Barta bounds for the 4fδ level of LiHe⁴⁺ at R = 4

An electron in ℝ³ has H = −½Δ − 3/r_A − 2/r_B in atomic units, with A and B fixed 4 apart. With ξ = (r_A+r_B)/4 and η = (r_B−r_A)/4, 4fδ is ρ²e^(2iφ)f(ξ)g(η), in cylindrical ρ and φ, where f has no node and g has one node. We enclose its energy E without any integral.

Bounds are rounded outwards (lower ones down, upper ones up). Gaps come from the printed bounds.

For E = −(1/8)p², 2r_Ar_B(H−E) acts on fg as the sum of
X = −(ξ²−1)∂² − 6ξ∂ + p²(ξ²−1) − 20ξ and Y = −(1−η²)∂² + 6η∂ + p²(1−η²) − 4η.
X's lowest eigenvalue α and Y's second β grow with p and cancel at 4fδ, so α + β ≥ 0 at some p proves E ≥ −(1/8)p². Barta's inequality, applied between the nodes, keeps them within the ranges of Xf/f and Yg/g for trial functions with the right numbers of nodes. These ratios have poles unless Xf and Yg vanish at the nodes.

From below, take p = 2.43, t = (ξ−1)/(ξ+1) in [0,1), and f = (ξ+1)^(1.12) e^(−2.43ξ)h(t). Then Xf/f has the term (4.86×4.12 − 20)ξ ≥ 0.0232, and the rest is −8.8032 − 3.4944t − [t(1−t)²h″ + (3 − 9.48t − 3.24t²)h′]/h. Put h = exp(∫v dt) with v = 0.31. That makes the rest
−9.7332 − 0.6517t + 1.1966t² − 0.0961t³,
whose turning and end values are −9.7332 at t = 0, −9.8240 at 0.28 and −9.2844 at 1. Adding the ξ term's 0.0232, α ≥ −9.801.
Put g = (η−0.21)exp(∫v dη) with v = ℓ + (η−0.21)(0.63 − 0.08η), where ℓ ≈ 0.6591 has the least degree that makes Yg vanish at 0.21. Then Yg/g = 5.9049 − 4η − 5.9049η² − (1−η²)(0.9243 + 0.5214η + 0.3341η² − 0.1035η³ + 0.0064η⁴) + 6η(0.5268 + 0.6468η − 0.08η²) − (−5.0168 − 1.4781η − 1.26η² + 0.16η³), the last bracket coming from differentiating the factor (η−0.21). That is
9.9974 + 0.1173η − 0.1739η² − 0.0151η³ + 0.3277η⁴ − 0.1035η⁵ + 0.0064η⁶,
whose turning and end values are 10.1589 at η = −1, 9.9179 at −0.57 and 10.1563 at 1. So β ≥ 9.917, α + β ≥ 0.116, and E ≥ −(1/8)(2.43)² ≥ −0.7382. Here and below, coefficients are shown rounded, but each step and value uses the exact ones.

From above, take p = 2.39, and f = (ξ+1)^(1.18) e^(−2.39ξ)h(t). Then Xf/f has the term (4.78×4.18 − 20)ξ ≤ −0.0196, and the rest is −9.180 − 3.752t − [t(1−t)²h″ + (3 − 9.2t − 3.36t²)h′]/h. Put h = exp(∫v dt) with v = 0.3. That makes the rest
−10.080 − 1.082t + 1.188t² − 0.09t³,
whose turning and end values are −10.080 at t = 0, −10.336 at 0.48 and −10.065 at 1. Adding the ξ term's −0.0196, α ≤ −10.08.
Put g = (η−0.2)exp(∫v dη) with v = ℓ + (η−0.2)(0.6 − 0.06η), where ℓ = 0.625 has the least degree that makes Yg vanish at 0.2. Then Yg/g = 5.712 − 4η − 5.712η² − (1−η²)(0.867 + 0.498η + 0.314η² − 0.073η³ + 0.004η⁴) + 6η(0.505 + 0.612η − 0.06η²) − (−5.05 − 1.37η − 1.2η² + 0.12η³)
= 9.895 − 0.098η − 0.287η² + 0.092η³ + 0.310η⁴ − 0.073η⁵ + 0.004η⁶,
whose turning and end values are 10.002 at η = −1, 9.876 at −0.63, 9.903 at −0.17, 9.780 at 0.72 and 9.842 at 1. So β ≤ 10.01, α + β ≤ −0.07, and E ≤ −(1/8)(2.39)² ≤ −0.714.

At p = 2.43, α's floor −9.801 becomes −12.28 without the coefficient 0.31. At p = 2.43, β's floor 9.917 becomes 8.87 with the node 0.21 at 0.16, 9.10 with the node 0.21 at 0.26, 5.58 without the coefficient 0.63 and 9.57 without the coefficient −0.08. Without (ξ+1)^(1.12), Xf/f would fall like −5.42ξ and give no bound.

Tuning p, the nodes and the polynomials in the two exponents, of the listed degrees in t and η, gives these bounds on E. It starts from a fit to the finite-difference results below. The slack is how far the floors lie under α and β at the true p.
degrees | lower | upper | gap/(−E) | slack under α, β | time
0, 1 | −0.992 | −0.628 | 50% | 3, 4 | 20 ms
0, 2 | −0.812 | −0.682 | 18% | 3, 0.1 | 40 ms
1, 3 | −0.7314 | −0.7214 | 1.4% | 0.01, 0.02 | 50 ms
1, 4 | −0.7311 | −0.7232 | 1.1% | 0.01, 0.005 | 60 ms
2, 5 | −0.73049 | −0.73032 | 0.023% | 0.002, 0.0006 | 60 ms
3, 7 | −0.7303800 | −0.7303709 | 0.0012% | 3×10⁻⁵, 5×10⁻⁶ | 90 ms
4, 9 | −0.73037893 | −0.73037865 | 3.8×10⁻⁵% | 4×10⁻⁶, <10⁻⁶ | 0.1 s

Finite differences, uncertified, give E ≈ −0.730379 and α = −β ≈ −9.943, with g vanishing at η ≈ 0.205.